A lower bound from overlapping impurity models for a 15-site piece of the square lattice in the Hubbard model

The sites, with one orbital each, lie on a square grid:

         1
 2   3   4   5   6   7
 8   9      10  11  12  13
                    14  15

The 18 nearest-neighbour bonds are 2–3–4–5–6–7, 8–9, 10–11–12–13, 14–15, 1–4, 2–8, 3–9, 5–10, 6–11, 7–12, 12–14 and 13–15. The Hamiltonian is H = −t Σ hᵢⱼ + U Σ nᵢ↑nᵢ↓, where hᵢⱼ = Σσ (c†ᵢσ cⱼσ + h.c.) hops along a bond. Here t = 1 and U = 4, so energies are in units of t.

We bound E₀, the lowest energy of this finite lattice model with 14 electrons, by writing H as small impurity models plus free electrons.

Bounds are rounded outwards (lower ones down, upper ones up). Gaps and their percentages come from the printed numbers.

The one-electron levels are ±2.675, ±2.247, ±1.873, ±1.278, ±0.740, ±0.326 and 0 (three times), so 14 free electrons leave an open shell, with two in the three orbitals at 0. The best determinant found, which breaks spin symmetry with |n↑ − n↓| up to 0.84, gives −8.663 and a matrix-product state of bond dimension 320 gives E₀ ≤ −10.163. The difference, 1.500, serves as the correlation energy.

Let P be the spin-summed density matrix of free electrons at a temperature τ. For τ = 1, the best of seven tried for single sites, the chemical potential is −0.20 and the occupations, each rounded from its full value, are 1.85, 1.77, 1.68, 1.49, 1.26, 1.06, 0.90 (×3), 0.74, 0.56, 0.37, 0.22, 0.16 and 0.11. In P, site i is tied to just one other orbital, its bath fᵢ ∝ Σ Pᵢⱼcⱼ over j ≠ i. Since 4n↑n↓ = 2(n − 1)² + 2(n − 1), we take from H, for each site, the two-orbital piece 2(nᵢ − 1)² − vΣσ(c†ᵢσfᵢσ + h.c.) + a(nᵢ − 1) + b(Σσ f†ᵢσfᵢσ − 1), with fᵢ normalized. What remains has no interaction, and the lowest energies of all the parts add up to a lower bound, although the fᵢ overlap. A piece's lowest energy is taken over all electron numbers. Below, fᵢ is row i of 100P, rounded and without its smallest entries, for the first of the equivalent sites; v, a and b are tuned; and the slack is the piece's mean in the symmetry-averaged trial state less its bound.

sites | fᵢ ∝ | v | a | b | energy ≥ | slack
1 | 41c₄ − 2c₂ − 2c₆ − 2c₉ − 2c₁₀ | 0.4 | 0.74 | 0.19 | −0.2958 | 0.114
2, 9 | 38c₈ + 36c₃ + 3c₉ − 2c₁ − 2c₅ | 0.47 | 0.69 | 0.15 | −0.3897 | 0.161
3 | 36c₂ + 36c₄ + 36c₉ + 3c₈ − 2c₆ − 2c₁₀ | 0.58 | 0.71 | 0.21 | −0.5491 | 0.200
4 | 41c₁ + 36c₃ + 36c₅ − 5c₈ − 4c₁₁ − 2c₇ | 0.85 | 0.52 | 0.06 | −0.9900 | 0.192
5 | 37c₁₀ + 36c₄ + 35c₆ − 6c₁₂ − 2c₂ − 2c₉ + 2c₁₁ | 0.68 | 0.67 | 0.12 | −0.7115 | 0.258
6 | 37c₇ + 35c₅ + 32c₁₁ − 4c₁₃ − 4c₁₄ − 2c₁ − 2c₃ + 2c₁₀ + 2c₁₂ | 0.61 | 0.65 | 0.15 | −0.5956 | 0.215
7 | 37c₆ + 35c₁₂ − 7c₁₀ − 4c₁₅ − 2c₄ + 2c₁₁ | 0.53 | 0.67 | 0.16 | −0.4743 | 0.150
8 | 38c₂ + 38c₉ − 5c₄ + 3c₃ | 0.51 | 0.66 | 0.18 | −0.4430 | 0.146
10 | 37c₅ + 37c₁₁ − 7c₇ − 2c₁ − 2c₃ + 2c₆ − 2c₁₃ − 2c₁₄ | 0.58 | 0.66 | 0.1 | −0.5536 | 0.165
11 | 37c₁₀ + 33c₁₂ + 32c₆ − 4c₄ − 4c₁₅ + 2c₅ + 2c₇ | 0.56 | 0.67 | 0.17 | −0.5186 | 0.230
12 | 35c₇ + 34c₁₃ + 34c₁₄ + 33c₁₁ − 6c₅ + 2c₆ + 2c₁₅ | 0.74 | 0.72 | 0.33 | −0.7983 | 0.227
13, 14 | 39c₁₅ + 34c₁₂ − 4c₆ + 3c₁₄ − 2c₁₀ | 0.47 | 0.69 | 0.22 | −0.3854 | 0.184
15 | 39c₁₃ + 39c₁₄ − 4c₇ − 4c₁₁ + 2c₁₂ | 0.58 | 0.64 | 0.32 | −0.5387 | 0.139

The 15 pieces add up to at least −8.0187. H's one-body matrix less theirs has eigenvalues e = −2.0211, −1.6807, −1.3573, −0.8724, −0.7524, −0.7461, −0.7449, −0.7442, −0.7440, −0.7431, −0.7409, −0.7240, −0.6031, −0.2598 and −0.0658, and the remainder is Σ e(n − 1) over those orbitals, plus (U/2)(14 − 15) = −2. With 14 electrons Σ e(n − 1) is at least −3.551, so E₀ ≥ −2 − 3.551 − 8.0187 = −13.5697. The 15 pieces' slacks add up to 2.726, which is 80% of the 3.4067 between this and the upper bound.

With P unrounded, τ sets how far the baths reach. A piece can also be a bond with its baths (orthogonalized to it and each other), any one-body terms and tuned shares of U. Each bound is found and verified in about 0.3 s for sites and 1.8 s for bonds, and gaps are shares of the correlation energy.

τ | neighbours' share of Σ Pᵢⱼ², i ≠ j | E₀ ≥ from 15 sites | gap | E₀ ≥ from 18 bonds | gap
0.1 | 85% | −14.656 | 300% | −12.512 | 157%
0.2 | 88% | −14.325 | 277% | −12.376 | 148%
0.3 | 91% | −14.017 | 257% | −12.209 | 136%
0.5 | 95% | −13.664 | 233% | −11.880 | 114%
0.7 | 97% | −13.560 | 226% | −11.646 | 99%
1 | 99% | −13.549 | 226% | −11.471 | 87%
2 | 99.8% | −13.727 | 238% | −11.579 | 94%

Without baths, the bounds and gaps are −18.277 (541%) for sites, −15.948 (386%) for bonds, −14.173 (267%) for triples and −11.823 (111%) for connected sets of four. At best, −11.471 ≤ E₀ ≤ −10.163. At other U, the best of those temperatures give:

U | best determinant | E₀ ≤ | τ | E₀ ≥ from sites | gap | τ | E₀ ≥ from bonds | gap
0.5 | −16.7418 | −16.7664 | 0.1 | −17.2606 | 2009% | 0.1 | −16.9873 | 898%
1 | −15.222 | −15.399 | 0.2 | −16.512 | 629% | 0.1 | −15.918 | 293%
2 | −12.446 | −13.184 | 0.3 | −15.329 | 291% | 1 | −14.109 | 125%
8 | −5.433 | −7.094 | 2 | −11.167 | 245% | 2 | −8.970 | 113%